Is there a bond in the 2pπu state of Be₂⁷⁺?

An electron in ℝ³ has H = −½Δ − 4/r_A − 4/r_B in atomic units, with A and B fixed R apart. In ξ = (r_A+r_B)/R and η = (r_B−r_A)/R, the level that becomes 2p in the united atom, 2pπu, has axial angular momentum m = 1, no node in ξ and no node in η. With its energy E(R), does W = E + 16/R have a well, or dip under its limit at infinite R?

Bounds are rounded outwards (lower ones down, upper ones up), with R²E rounded down, distances after "good to" up and chords' coefficients to the nearest. The percentage and the limit on t come from the printed numbers, and are rounded down.

At large R, 2pπu becomes the symmetric pair of n = 2 parabolic states with n₁ = 0, n₂ = 0, at −2. There W ≈ −2 + 12/R + 3/(2R³) (uncertified), which repels at long range through the charges 4 and 3 of the fragments.

With E = −2p²/R², 2r_Ar_B(H−E) is the sum of X = −∂(ξ²−1)∂ + 1/(ξ²−1) + p²(ξ²−1) − 8Rξ on ξ > 1 and Y = −∂(1−η²)∂ + 1/(1−η²) + p²(1−η²) on |η| < 1. X's lowest eigenvalue α and Y's lowest β grow with p and cancel at the level, so 2pπu lies above a trial energy exactly when α + β > 0 there. On Laguerre and Legendre series, X and Y are diagonal plus a sum of squares. Dropping the squares beyond a cut gives exact floors under α and β, and zeroing the coefficients beyond it gives ceilings. At R = 28.1, cuts at N Laguerre and L Legendre terms of the right parity give:
N | L | W ≥ | W ≤ | above −2?
2 | 4 | −4.678 | −1.085 | undecided
2 | 5 | −3.422 | −1.338 | undecided
2 | 6 | −2.317 | −1.485 | undecided
2 | 7 | −1.734 | −1.548 | yes
2 | 8 | −1.598 | −1.568 | yes
2 | 9 | −1.577 | −1.572 | yes

By the virial theorem the product RE falls as R grows, with slope −⟨−½Δ⟩. So a floor under E at R keeps W ≥ −2 inwards as far as (RE + 16)/(−2). From R = 40:
E(40) ≥ −2.1, so RW ≥ 40×(−2.1) + 16 = −68, good to 34.
E(34) ≥ −2.12, so RW ≥ 34×(−2.12) + 16 = −56.08, good to 28.1.
E(28.1) ≥ −2.15, so RW ≥ 28.1×(−2.15) + 16 = −44.415, good to 22.3.
E(22.3) ≥ −2.18, so RW ≥ 22.3×(−2.18) + 16 = −32.614, good to 16.4.
E(16.4) ≥ −2.25, so RW ≥ 16.4×(−2.25) + 16 = −20.9, good to 10.5.
E(10.5) ≥ −2.39, so RW ≥ 10.5×(−2.39) + 16 = −9.095, good to 4.6.
E(4.6) ≥ −2.88, so RW ≥ 4.6×(−2.88) + 16 = 2.752, which isn't negative.
These 7 steps (60 ms) prove W ≥ −2 for all R ≤ 40. They exclude neither a well above −2 nor one beyond 40. The 12/R alone would allow steps of 12/2 ≈ 6; the first is 6, and the shortest but the last 5.8.

As the lowest level of its symmetry, 2pπu also has a concave R²E, since in lengths scaled by R it is the minimum of expectation values that are linear in R. So its chords are floors, and 4 of them (with coefficients shown rounded) do the same work:
0 to 5: R²E from 0 to −70.04, so W ≥ 1.992/R ≥ 0.3984
5 to 10: R²E from −70.04 to −239.9, so W ≥ 99.82/R² − 17.972/R ≥ −0.7990
10 to 20: R²E from −239.9 to −879.94, so W ≥ 400.14/R² − 48.004/R ≥ −1.4398
20 to 40: R²E from −879.94 to −3359.97, so W ≥ 1600.09/R² − 108.002/R ≥ −1.8225

At R = 28.1, E ≤ −2.1422 lies at least 0.142 under −2, which is at least 24.9% of the repulsion 16/28.1. Multiplying both charges by t and dividing R by t multiplies E by t² and the repulsion by t³, so 2pπu would dip under its limit for t < 0.249.